Lower bounds from spin-reflection positivity for a C₁₂H₁₂ non-Kekulé diradical with one hexagon in the Pariser–Parr–Pople model

The molecule is C₁₂H₁₂, with the SMILES [CH2]C=Cc1cccc(C=C[CH2])c1. Its 12 carbons, numbered in that order, have one π orbital each, and the 12 bonds are 1–2–…–11, 4–12 and 8–12. The Hamiltonian is H = −t Σ hᵢⱼ + U Σ nᵢ↑nᵢ↓ + Σ Vᵢⱼ(nᵢ − 1)(nⱼ − 1), where hᵢⱼ = Σσ (c†ᵢσ cⱼσ + h.c.) hops along a bond. Here t = 2.4 eV and U = 11.26 eV. The geometry is idealized as flat, with bonds of 1.4 Å, regular rings, radial bonds from the rings and 120° angles in the chains; 1–2–3–4, 2–3–4–12, 12–8–9–10 and 8–9–10–11 are trans. The last sum has each pair of atoms once. At r Å apart, Vᵢⱼ is Ohno's form U/√(1 + (Ur/14.4)²) rounded to 0.01 eV, which at the shortest distances gives 7.59 eV at 1.40 Å, 5.25 eV at 2.425 Å and 4.68 eV at 2.80 Å.

E(M) is the lowest energy of this finite lattice model with 12 π electrons and Sᶻ = M, that is, with total spin at least M. We certify these energies and the spin gap.

Bounds are rounded outwards (lower ones down, upper ones up), unless marked ≈. Differences and percentages come from the printed numbers, and errors marked < are rounded up.

Atoms 1, 3, 5, 7, 9, 11 and 12 form one sublattice, against five in the other, and we start from half the difference, M = 1. Exchange particles and holes for the down spins, with a sign on one sublattice. A state becomes a 792×792 matrix W, indexed by the occupations a of seven up electrons and b of seven down holes. H acts as L(W) = TW + WT + D∘W, where T is the spinless hopping, ∘ multiplies entries, and D(a, b) = ½Σᵢⱼ Vᵢⱼ(aᵢ − bᵢ)(aⱼ − bⱼ) with Vᵢᵢ = 11.26 eV. Moving one electron from atom 1 to 2 costs D = 11.26 − 7.59 = 3.67 eV. The matrix V has no eigenvalue below 1.73 eV, so the cross term −a·Vb is minus a Gram matrix.

Replacing a Hermitian W by |W| can't raise that term and changes no other, so some lowest state has W₀ ⪰ 0 (Lieb). If W ≻ 0 and L(W) ⪰ eW, then E(1) tr(W₀W) = tr(W₀L(W)) ≥ e tr(W₀W). This matrix form of Barta's bound needs only 792×792 factorizations for 627,264 amplitudes. The Hückel levels are ±5.367, ±4.157, ±3.394, ±2.400 (twice) and 0 (twice) eV. W = 1 has L(W) = 2T, so the lowest seven give e ≈ 2×(−17.718) = −35.436 eV. The best determinant found gives −24.07360 eV and a converged Lanczos vector −25.41296 eV. Errors below are measured from the latter, as shares of the correlation energy between the two, 1.33936 eV.

The matrix exp(−βT) is a projected spin-density-wave state, and multiplying its entries by exp(−gD), a Jastrow factor, keeps it positive (β and g are in 1/eV). With tr W² = 1 and δ = 10⁻⁷ added to the diagonal, the largest e and the Rayleigh quotient bracket E(1) (a dash is below −100):

β | g = 0 | g = 0.02 | g = 0.05 | g = 0.07 | g = 0.1
0.3 | [−34.4, −22.4] | [−27.9, −22.1] | [−27.3, −21.4] | [−27.6, −20.9] | [−28.1, −19.9]
0.5 | [–, −23.8] | [−72, −24.1] | [−29.6, −24.2] | [−26.41, −24.0] | [−26.9, −23.5]
0.7 | [–, −23.9] | [–, −24.43] | [−44, −24.86] | [−28.9, −24.93] | [−27.1, −24.76]
1.5 | [–, −23.4] | [–, −24.1] | [−75, −24.86] | [−59, −25.13] | [−44, −25.24]
3 | [–, −23.2] | [–, −24.0] | [–, −24.79] | [–, −25.07] | [–, −25.21]
10 | [–, −23.2] | [–, −24.0] | [–, −24.79] | [–, −25.07] | [–, −25.21]

The best lower bound here, at β = 0.5 and g = 0.07, errs by 74%, and the best upper bound, at β = 1.5 and g = 0.1, by 13%. The latter state's own lower bound is worse than that of W = 1. Lanczos vectors grown from W = 1 needn't be positive, so δ is tuned for their lower bounds.

steps | least eigenvalue of W | δ | E(1) ≥ | error | E(1) ≤ | error
4 | −0.04 | 0.1 | −30.23 | 360% | −19.673 | 429%
8 | −0.01 | 0.1 | −27.15 | 130% | −24.566 | 63%
12 | −0.004 | 0.1 | −29.23 | 285% | −25.373 | 3.0%
16 | −0.001 | 0.03 | −29.42 | 299% | −25.4113 | 0.12%
24 | −5×10⁻⁵ | 3×10⁻⁴ | −25.58 | 12% | −25.41294 | 0.0015%
32 | −4×10⁻⁶ | 3×10⁻⁵ | −25.478 | 4.9% | −25.41296 | <0.0008%

After 93 Lanczos steps, W's eigenvalues begin 0.931, 0.175, 0.159, 0.116 and 0.110, and 24 of the 792 are below 10⁻⁷. With δ = 10⁻⁹ it proves −25.41298 ≤ E(1) ≤ −25.41296 eV, in 5.1 s. Other sectors go the same way.

M | size of W | free electrons | E(M) ≥ | E(M) ≤ | E(M) − E(M − 1)
0 | 924 | −35.436 | −25.4130 | −25.4129 | –
1 | 792 | −35.436 | −25.4130 | −25.4129 | [−0.0001, 0.0001]
2 | 495 | −30.636 | −21.7416 | −21.7415 | [3.6713, 3.6715]
3 | 220 | −25.836 | −17.7095 | −17.7094 | [4.0320, 4.0322]
4 | 66 | −19.048 | −13.0487 | −13.0486 | [4.6607, 4.6609]
5 | 12 | −10.734 | −7.1286 | −7.1285 | [5.9200, 5.9202]
6 | 1 | 0.000 | 0.0000 | 0.0000 | [7.1285, 7.1286]

So E(1) belongs to a triplet, no state lies more than 0.0001 eV below it, and the lowest state of higher spin is 3.6713 to 3.6715 eV above it, against 4.800 eV for free electrons.